Two fermions and an impurity in a one-dimensional trap

Two identical fermions A of mass 3 and an atom B of mass 1 move on a continuous line, each in a harmonic trap with ħ = ω = 1. Pairs repel by gδ(x − x′), with g(AB) = 1. E is the lowest level of odd parity of the internal motion, without the centre of mass's ½.

Bounds are rounded outwards (lower ones down, upper ones up). Gaps come from the printed numbers.

In mass-scaled coordinates this is a plane oscillator, where a pair of reduced mass μ makes a δ line of strength γ = g√μ: 1√(3/4) = 0.86603 for AB. Each ordering fills a wedge of angle φ, with cos²φ = (3/2) × (3/4)/3² = 1/8 (69.295°) for AAB and cos²φ = (3/4) × (3/4)/1² = 9/16 (41.410°) for ABA. Free levels are 2, 4, 4, 6, 6, 6, 8, 8, …, and hard cores on all three pairs give 1 + 180°/69.295° in AAB, so 2 ≤ E ≤ 3.598.

In the free state with (0, 1) quanta along and across AA, √π V = 2 × 0.86603 × 7/8 ≈ 1.516, so first order estimates 2 + 1.516/√π = 2.855.

Weinstein weakens each line by letting it act on only n Hermite modes. With G their free resolvent, each negative eigenvalue of 1/γ + G(ε) is a level lifted above ε. Take ε = 2.65 and the mode x exp(−x²/2), which leaves 1.15 for the motion across. On one line G = Γ(−0.325)/2Γ(0.175) = −0.3897820. Between lines whose directions differ by θ, √π G = Σⱼ C(2j, j) 4⁻ʲ cos²ʲ⁻¹θ (cos²θ − 2j sin²θ)/(2j + 2 − ε):
AB and the other AB, θ = 180° − 41.410°: −√(9/16) × [−1/0.65 − (5/32)/1.35 − (513/2048)/3.35 − 0.204/5.35 − 0.143/7.35 + …], so the whole series gives G = 0.7649421.
On the normalized difference of the AB modes, 1/γ + G = 1.1547005 − 0.3897820 − 0.7649421 ≈ −2.4×10⁻⁵. Of one free level under 2.65, none can stay, so E ≥ 2.65. At 2.7, 0.116 lifts zero of one, too few.

Rayleigh–Ritz with polynomials in each wedge's polar coordinates gives upper bounds. Gaps are relative to the shift from 2, about 0.656.
n | trial functions | lower | upper | gap | time
1 | 4 | 2.650 | 2.740 | 14% | 40 ms
2 | 12 | 2.6557 | 2.6571 | 0.21% | 50 ms
4 | 40 | 2.656253 | 2.656335 | 0.013% | 60 ms
8 | 84 | 2.656322 | 2.656334 | 0.0018% | 80 ms
16 | 180 | 2.6563320 | 2.6563340 | 0.00030% | 0.15 s
32 | 288 | 2.65633360 | 2.65633393 | 5.0×10⁻⁵% | 0.37 s
So 2.65633360 ≤ E ≤ 2.65633393.

The same methods enclose the other low levels of this symmetry.
level | free | bounds (lower at n = 8) | all cores hard
second | 4 | [4.139427, 4.139429] | 1 + 180°/41.410° ≈ 5.347 in ABA
third | 4 | [4.596366, 4.596403] | 3 + 180°/69.295° ≈ 5.598 in AAB
fourth | 6 | [6.022539, 6.022540] | 1 + 360°/69.295° ≈ 6.195 in AAB
fifth | 6 | [6.120404, 6.120409] | 3 + 180°/41.410° ≈ 7.347 in ABA
sixth | 6 | [6.553493, 6.553571] | 5 + 180°/69.295° ≈ 7.598 in AAB

Scaling all couplings:
g(AB) | lower at n = 16 | upper
0.1 | 2.0832994 | 2.0832995
0.5 | 2.3747749 | 2.3747755
2 | 3.0138598 | 3.0138651
10 | 3.4950042 | 3.4950115